Critical couplings of the tail ln(r)/r⁴ outside a hard core, from Birman–Schwinger traces

In the continuum in three dimensions, H = −∇² − g v(r) (ħ = 1, mass ½), with v(r) = ln(r)/r⁴ outside a hard core at r = 1, where the wavefunction vanishes. Bound states with ℓ = 0 appear at couplings g₁ < g₂ < …. Bound the first two from the sums Tₙ = Σⱼ gⱼ⁻ⁿ, then repeat for ℓ = 1 and for ℓ = 2.

Bounds are rounded outwards (lower ones down, upper ones up). Percentages come from the printed numbers.

At zero energy the decaying radial function is f/r, with f″ = −g v f and f(∞) = 1. It fits the core when the Jost function D(g) = f(1) vanishes. In f = Σ(−g)ⁿfₙ, with f₀ = 1, the step from v fₙ to fₙ₊₁ turns r^(−p) into r^(2−p)/((p − 2)(p − 1)). Logarithms follow by differentiating in p. With D = Σ(−g)ⁿdₙ:

v f₀ = ln(r)/r⁴
f₁ = 5/(36r²) + ln(r)/(6r²)
d₁ = 5/36 ≈ 0.1388889
v f₁ = 5 ln(r)/(36r⁶) + ln²(r)/(6r⁶)
f₂ = 17/(3000r⁴) + 13 ln(r)/(900r⁴) + ln²(r)/(120r⁴)
d₂ = 17/3000 ≈ 0.005666667
d₃ = 508937/4667544000, d₄ ≈ 1.217010×10⁻⁶, d₅ ≈ 8.858056×10⁻⁹, d₆ ≈ 4.534198×10⁻¹¹

Decimals are shown rounded, and later steps use unrounded values. D is the determinant Π(1 − g/gⱼ) of a positive kernel, so T₁ = d₁, T₂ = d₁T₁ − 2d₂, and so on by Newton's identities:

T₂ = 25/1296 − 17/1500 = 1289/162000 ≈ 0.007956790
T₃ = 1289/1166400 − 17/21600 + 508937/1555848000 = 564643/875164500 ≈ 0.0006451850
T₄ ≈ 0.0000896090265 − 0.0000450884774 + 0.0000151440874 − 4.8680419×10⁻⁶ ≈ 0.00005479659
T₅ ≈ 4.697439×10⁻⁶, T₆ ≈ 4.035321×10⁻⁷

Positivity means Tₙ^(−1/n) < g₁ < Tₙ₋₁/Tₙ. By Bonferroni's inequalities, the first zero of D cut off at order n is a lower bound for odd n and an upper one for even n. A validated node count gives 11.633270 < g₁ < 11.633271, and brackets give each printed bound's relative error, from the middle of that interval.

n | Tₙ^(−1/n) | Tₙ₋₁/Tₙ | zero at order n
1 | 7.2 (38%) | none | 7.2 (38%)
2 | 11.21 (3.6%) | 17.5 (50%) | none
3 | 11.572 (0.53%) | 12.34 (6.1%) | 11.23 (3.5%)
4 | 11.622 (0.097%) | 11.78 (1.3%) | 11.675 (0.36%)
5 | 11.6312 (0.018%) | 11.666 (0.28%) | 11.6308 (0.021%)
6 | 11.63287 (0.0034%) | 11.6409 (0.066%) | 11.63338 (0.00094%)

Four traces also define a 2×2 Ritz problem, (T₁ − gT₂)(T₃ − gT₄) = (T₂ − gT₃)², or g² − 125.4747g + 1332.155 = 0. Its roots G₁ ≈ 11.7097 and G₂ ≈ 113.76 give g₁ ≤ 11.710, 1.9 times closer than T₃/T₄, and g₂ ≤ 113.8. Taking G₂⁻⁴ ≈ 5.97×10⁻⁹ out of T₄ raises that trace's bound from 11.62282 to g₁ ≥ 11.62313, which removes 3.0% of its error. Taking G₁⁻² ≈ 0.0072930 out of T₂ gives g₂ ≥ 38.8, which is 19% below the node count's g₂ ≈ 47.976.

For ℓ = 1, the divisor is (p − 2)(p + 1):
v f₀ = ln(r)/r⁴
f₁ = 7/(100r²) + ln(r)/(10r²)
d₁ = 7/100 = 0.07
v f₁ = 7 ln(r)/(100r⁶) + ln²(r)/(10r⁶)
f₂ = 251/(137200r⁴) + 13 ln(r)/(2450r⁴) + ln²(r)/(280r⁴)
d₂ = 251/137200 ≈ 0.001829446
d₃ = 45653/1800338400, d₄ ≈ 2.185429×10⁻⁷
T₂ = 49/10000 − 251/68600 = 4257/3430000 ≈ 0.001241108
T₃ = 4257/49000000 − 251/1960000 + 45653/600112800 ≈ 0.00003489036
T₄ ≈ 2.442325×10⁻⁶ − 2.270540×10⁻⁶ + 1.775061×10⁻⁶ − 8.741716×10⁻⁷ ≈ 1.072674×10⁻⁶
Then g² − 278.8913g + 7914.339 = 0, so 31.07 ≤ g₁ ≤ 32.07 and, from T₂, 61.0 ≤ g₂ ≤ 247.

For ℓ = 2, the divisor is (p − 2)(p + 3):
v f₀ = ln(r)/r⁴
f₁ = 9/(196r²) + ln(r)/(14r²)
d₁ = 9/196 ≈ 0.04591837
v f₁ = 9 ln(r)/(196r⁶) + ln²(r)/(14r⁶)
f₂ = 31/(35721r⁴) + 43 ln(r)/(15876r⁴) + ln²(r)/(504r⁴)
d₂ = 31/35721 ≈ 0.0008678368
d₃ ≈ 9.263159×10⁻⁶, d₄ ≈ 6.420708×10⁻⁸
T₂ = 81/38416 − 62/35721 = 10441/28005264 ≈ 0.0003728228
T₃ = 10441/609892416 − 31/777924 + 2790461/100414302912 ≈ 5.059239×10⁻⁶
T₄ ≈ 2.32311995×10⁻⁷ − 3.23549334×10⁻⁷ + 4.25349144×10⁻⁷ − 2.56828312×10⁻⁷ ≈ 7.728349×10⁻⁸
Then g² − 516.7724g + 29005.58 = 0, so 59.98 ≤ g₁ ≤ 64.1 and, from T₃, 92 ≤ g₂ ≤ 453.

In these two cases node counts give g₁ ≈ 31.243 and 60.842, and g₂ ≈ 82.742 and 127.69, so g₂/g₁ goes from 4.12 to 2.65 and 2.10. Bargmann's 1/T₁ now falls short of g₁ by 54% and 64%, and T₂^(−1/2) by 9.1% and 15%. These intervals don't order the second ℓ = 0 level and the first ℓ = 2 level, which the node count puts at g ≈ 47.976 and 60.842.